Ground state of a quantum tree with five Dirichlet ends

The wires are DG, IJ, IL, JO, JO of length 1; AB, BC, CD, CE, CF, FH, FI, HK, BO, DO, HO of length 2. On each, the Hamiltonian is −d²/dx². At an end marked O, ψ = 0. At the vertices A to L, ψ is continuous and its outgoing slopes add up to zero. Bound the lowest level λ₁.

Bounds are rounded outwards (lower ones down, upper ones up), and the tabulated energies are rounded up. Gaps come from the printed bounds.

The total length is 27, and cutting AB, CE, DG, HK or IL would isolate a part from O, so rearrangement onto an interval with one free end gives λ₁ ≥ π²/2916 ≥ 0.00338.

The torsion function w solves −w″ = 1. Its vertex values, named after the vertices, obey Σ(own − neighbour's)/ℓ = Σℓ/2, summed over a vertex's wires, of lengths ℓ:

A − B = 2
−A + 3B − C = 6
−B + 4C − D − E − F = 8
−C + 4D − 2G = 5
−C + E = 2
−C + 3F − H − I = 6
−2D + 2G = 1
−F + 3H − K = 6
−F + 5I − 2J − 2L = 4
−2I + 6J = 3
−H + K = 2
−2I + 2L = 1

So (A, B, C, D, E, F, G, H, I, J, K, L) = (1197, 1021, 1338, 933, 1514, 1180, 977, 942, 732, 288, 1118, 776)/88.

wire | ℓ | w, with x from the first end | maximum | ∫w | ∫w²
AB | 2 | 1197/88 − x²/2 | 13.60 at A | 25.871 | 335.371
BC | 2 | 1021/88 + 493x/176 − x²/2 | 669/44 at C | 27.473 | 379.603
CD | 2 | 669/44 − 229x/176 − x²/2 | 669/44 at C | 26.473 | 353.997
CE | 2 | 669/44 + 2x − x²/2 | 757/44 at E | 33.076 | 547.714
CF | 2 | 669/44 + 9x/88 − x²/2 | 15.21 at x = 9/88 | 29.280 | 429.250
DG | 1 | 933/88 + x − x²/2 | 11.10 at G | 10.936 | 119.610
FH | 2 | 295/22 − 31x/88 − x²/2 | 295/22 at F | 24.780 | 308.295
FI | 2 | 295/22 − 17x/11 − x²/2 | 295/22 at F | 739/33 | 255.108
HK | 2 | 471/44 + 2x − x²/2 | 559/44 at K | 24.076 | 290.532
IJ | 1 | 183/22 − 50x/11 − x²/2 | 183/22 at I | 194/33 | 36.683
IL | 1 | 183/22 + x − x²/2 | 97/11 at L | 8.652 | 74.871
BO | 2 | 1021/88 − 845x/176 − x²/2 | 11.60 at B | 12.269 | 97.743
DO | 2 | 933/88 − 757x/176 − x²/2 | 10.60 at D | 11.269 | 82.274
HO | 2 | 471/44 − 383x/88 − x²/2 | 471/44 at H | 11.371 | 83.795
JO | 1 | 36/11 − 61x/22 − x²/2 | 36/11 at J | 1.720 | 3.851
JO | 1 | 36/11 − 61x/22 − x²/2 | 36/11 at J | 1.720 | 3.851

For a positive function, the least value of −w″/w is a lower bound (Barta), so λ₁ ≥ 1/max w ≥ 0.05812. As a trial state, w gives λ₁ ≤ ∫w/∫w² ≈ 277.239/3402.55, at most 0.08148.

Grounding one more vertex (ψ = 0 there) gives a lowest level of at most λ₂. The new torsion function peaks at 14.51 for A, 11.45 for B, 262/29 for C, 466/39 for D, 11.05 for E, 21/2 for F, 14.06 for G, 424/29 for H, 121/8 for I, 331/20 for J, 15.99 for K and 16.05 for L. With C grounded it has A = 6, B = 4, D = 3, E = 2, F = 176/29, G = 7/2, H = 204/29, I = 150/29, J = 129/58, K = 262/29, L = 329/58 and peaks at K, so Barta gives λ₂ ≥ 0.110.

With more digits, the energy of w is 277.2386/3402.549 ≈ 0.0814797, and its variance is 27/3402.549 − 0.0814797² ≈ 0.0012963. Temple's bound is 0.0814797 − 0.0012963/(0.11 − 0.0814797), so λ₁ ≥ 0.03602, no better than Barta's 0.05812. Each further step solves −v″ = w and replaces w by v. The table gives its energy and variance, and Temple's bound both with λ₂ ≥ 0.11 and with λ₂ ≥ 0.173, which an exact count of levels proves.

step | upper | variance | lower, with 0.11 | with 0.173 | smaller gap/upper | time so far
1 | 0.08148 | 0.0012963 | 0.03602 | 0.06731 | 17% | <1 ms
2 | 0.080161 | 1.72×10⁻⁵ | 0.07958 | 0.07997 | 0.24% | 2 ms
3 | 0.0800718 | 1.94×10⁻⁶ | 0.080006 | 0.080050 | 0.027% | 5 ms
4 | 0.0800572 | 3.6×10⁻⁷ | 0.0800451 | 0.0800533 | 0.0049% | 7 ms